Quantum Max Cut on a graph with 10 vertices and 18 edges

On 10 qubits, hᵢⱼ = (1 − SWAPᵢⱼ)/2 projects on a singlet. Bound the top eigenvalue λ of Σ hᵢⱼ over the 18 edges 1–2, 1–3, 1–4, 2–3, 2–8, 3–4, 3–10, 4–5, 4–7, 5–6, 5–7, 6–7, 6–10, 7–8, 7–9, 8–9, 8–10, 9–10.

Bounds are rounded outwards (lower ones down, upper ones up). Percentages come from the printed bounds, and the share of λ that the matching achieves is rounded down.

Any state's score bounds λ from below. A maximum cut, {1,2,5,7,10} | {3,4,6,8,9}, misses 1–2, 3–4, 5–7, 8–9, and scores 14/2 as a product state. Singlets on the matching 1–4, 2–8, 3–10, 5–6, 7–9 leave 1/4 on the other edges, and score 5 + 13/4 = 8.25.

From above, a star of d edges has Σh ≤ (d+1)/2, so the positive parts of 2⟨h⟩ − 1 form a fractional matching. Its dual, yᵢ + yⱼ ≥ 1 with y = 1/2 on every vertex, gives λ ≤ (18 + 5)/2 = 11.5.

Squares of Hermitian operators are nonnegative, and expand by h² = h and {hᵢⱼ, hᵢₖ} = (hᵢⱼ + hᵢₖ − hⱼₖ)/2.
  (9 − 4(h₁,₂ + h₂,₃) − 6h₂,₈)² = 81 − 36(h₁,₂ + h₂,₃) − 48h₂,₈ − 8h₁,₃ − 12(h₁,₈ + h₃,₈), weight 5
  (6 − 2(h₁,₄ + h₃,₄) − 3(h₄,₅ + h₄,₇))² = 36 − 12(h₁,₄ + h₃,₄) − 16.5(h₄,₅ + h₄,₇) − 2h₁,₃ − 3(h₁,₅ + h₁,₇ + h₃,₅ + h₃,₇) − 4.5h₅,₇, weight 10
  (3 − 2(h₄,₅ + h₅,₆) − h₅,₇)² = 9 − 5(h₄,₅ + h₅,₆) − 3h₅,₇ − 2h₄,₆ − (h₄,₇ + h₆,₇), weight 15
  (5 − 2(h₄,₇ + h₆,₇ + h₇,₈ + h₇,₉))² = 25 − 10(h₄,₇ + h₆,₇ + h₇,₈ + h₇,₉) − 2(h₄,₆ + h₄,₈ + h₄,₉ + h₆,₈ + h₆,₉ + h₈,₉), weight 6
  (5 − 2(h₃,₁₀ + h₆,₁₀ + h₈,₁₀ + h₉,₁₀))² = 25 − 10(h₃,₁₀ + h₆,₁₀ + h₈,₁₀ + h₉,₁₀) − 2(h₃,₆ + h₃,₈ + h₃,₉ + h₆,₈ + h₆,₉ + h₈,₉), weight 24
  (3 − 2(h₁,₂ + h₁,₃ + h₂,₃))² = 9 − 6(h₁,₂ + h₁,₃ + h₂,₃), weight 10
  (3 − 2(h₁,₃ + h₁,₄ + h₃,₄))² = 9 − 6(h₁,₃ + h₁,₄ + h₃,₄), weight 20
  (3 − 2(h₅,₆ + h₅,₇ + h₆,₇))² = 9 − 6(h₅,₆ + h₅,₇ + h₆,₇), weight 27
  (3 − 2(h₇,₈ + h₇,₉ + h₈,₉))² = 9 − 6(h₇,₈ + h₇,₉ + h₈,₉), weight 30
The weighted sum is ≥ 0, with constant 5×81 + 10×36 + 15×9 + 6×25 + 24×25 + 10×9 + 20×9 + 27×9 + 30×9 = 2433. Dropping non-edges, each coefficient of −h should reach 240:
  1–2: 5×36 + 10×6 = 240
  1–3: 5×8 + 10×2 + 10×6 + 20×6 = 240
  1–4: 10×12 + 20×6 = 240
  2–3: 5×36 + 10×6 = 240
  2–8: 5×48 = 240
  3–4: 10×12 + 20×6 = 240
  3–10: 24×10 = 240
  4–5: 10×16.5 + 15×5 = 240
  4–7: 10×16.5 + 15×1 + 6×10 = 240
  5–6: 15×5 + 27×6 = 237, short by 3
  5–7: 10×4.5 + 15×3 + 27×6 = 252
  6–7: 15×1 + 6×10 + 27×6 = 237, short by 3
  6–10: 24×10 = 240
  7–8: 6×10 + 30×6 = 240
  7–9: 6×10 + 30×6 = 240
  8–9: 6×2 + 24×2 + 30×6 = 240
  8–10: 24×10 = 240
  9–10: 24×10 = 240
Since h ≤ 1, λ ≤ (2433 + 6)/240 = 10.1625.

Diagonalization certifies 9.3469 ≤ λ ≤ 9.3470. Measured from the lower end, the stars are 23% off and these squares 8.7%. At level k of a hierarchy, a semidefinite program finds the best sum of squares of degree-k polynomials in Paulis or swaps:
  Pauli level 1 (45 moments): λ ≤ 12.6105, 35% off
  swap level 1 (675 moments, 0.1 s): λ ≤ 9.5807, 2.5% off
  Pauli level 2 (675 moments, 0.2 s): λ ≤ 9.4210, 0.79% off

Uncertified ⟨h⟩ at swap level 1 (in brackets, the top eigenstate): 0.48 (0.31) on 1–2, 0.39 (0.40) on 1–3, 0.66 (0.76) on 1–4, 0.58 (0.68) on 2–3, 0.75 (0.76) on 2–8, 0.40 (0.24) on 3–4, 0.66 (0.67) on 3–10, 0.64 (0.63) on 4–5, 0.46 (0.47) on 4–7, 0.73 (0.80) on 5–6, 0.19 (0.08) on 5–7, 0.54 (0.52) on 6–7, 0.55 (0.48) on 6–10, 0.46 (0.44) on 7–8, 0.70 (0.79) on 7–9, 0.31 (0.16) on 8–9, 0.52 (0.60) on 8–10, 0.56 (0.56) on 9–10.

Total spin 5 scores 0. For each lower total spin S, the top eigenvalue, and its bound from swap level 1 with ⟨hS²⟩ = S(S+1)⟨h⟩ imposed:
  S = 4, irrep [9,1], dimension 10 − 1 = 9: 3.311; bound 3.321
  S = 3, irrep [8,2], dimension 45 − 10 = 35: 5.977; bound 6.129
  S = 2, irrep [7,3], dimension 120 − 45 = 75: 7.789; bound 8.083
  S = 1, irrep [6,4], dimension 210 − 120 = 90: 9.053; bound 9.265
  S = 0, irrep [5,5], dimension 252 − 210 = 42: 9.347; bound 9.533
Only S = 0 has a bound reaching λ.

By the printed squares alone, the matching achieves 8.25/10.1625 ≥ 81.1% of λ.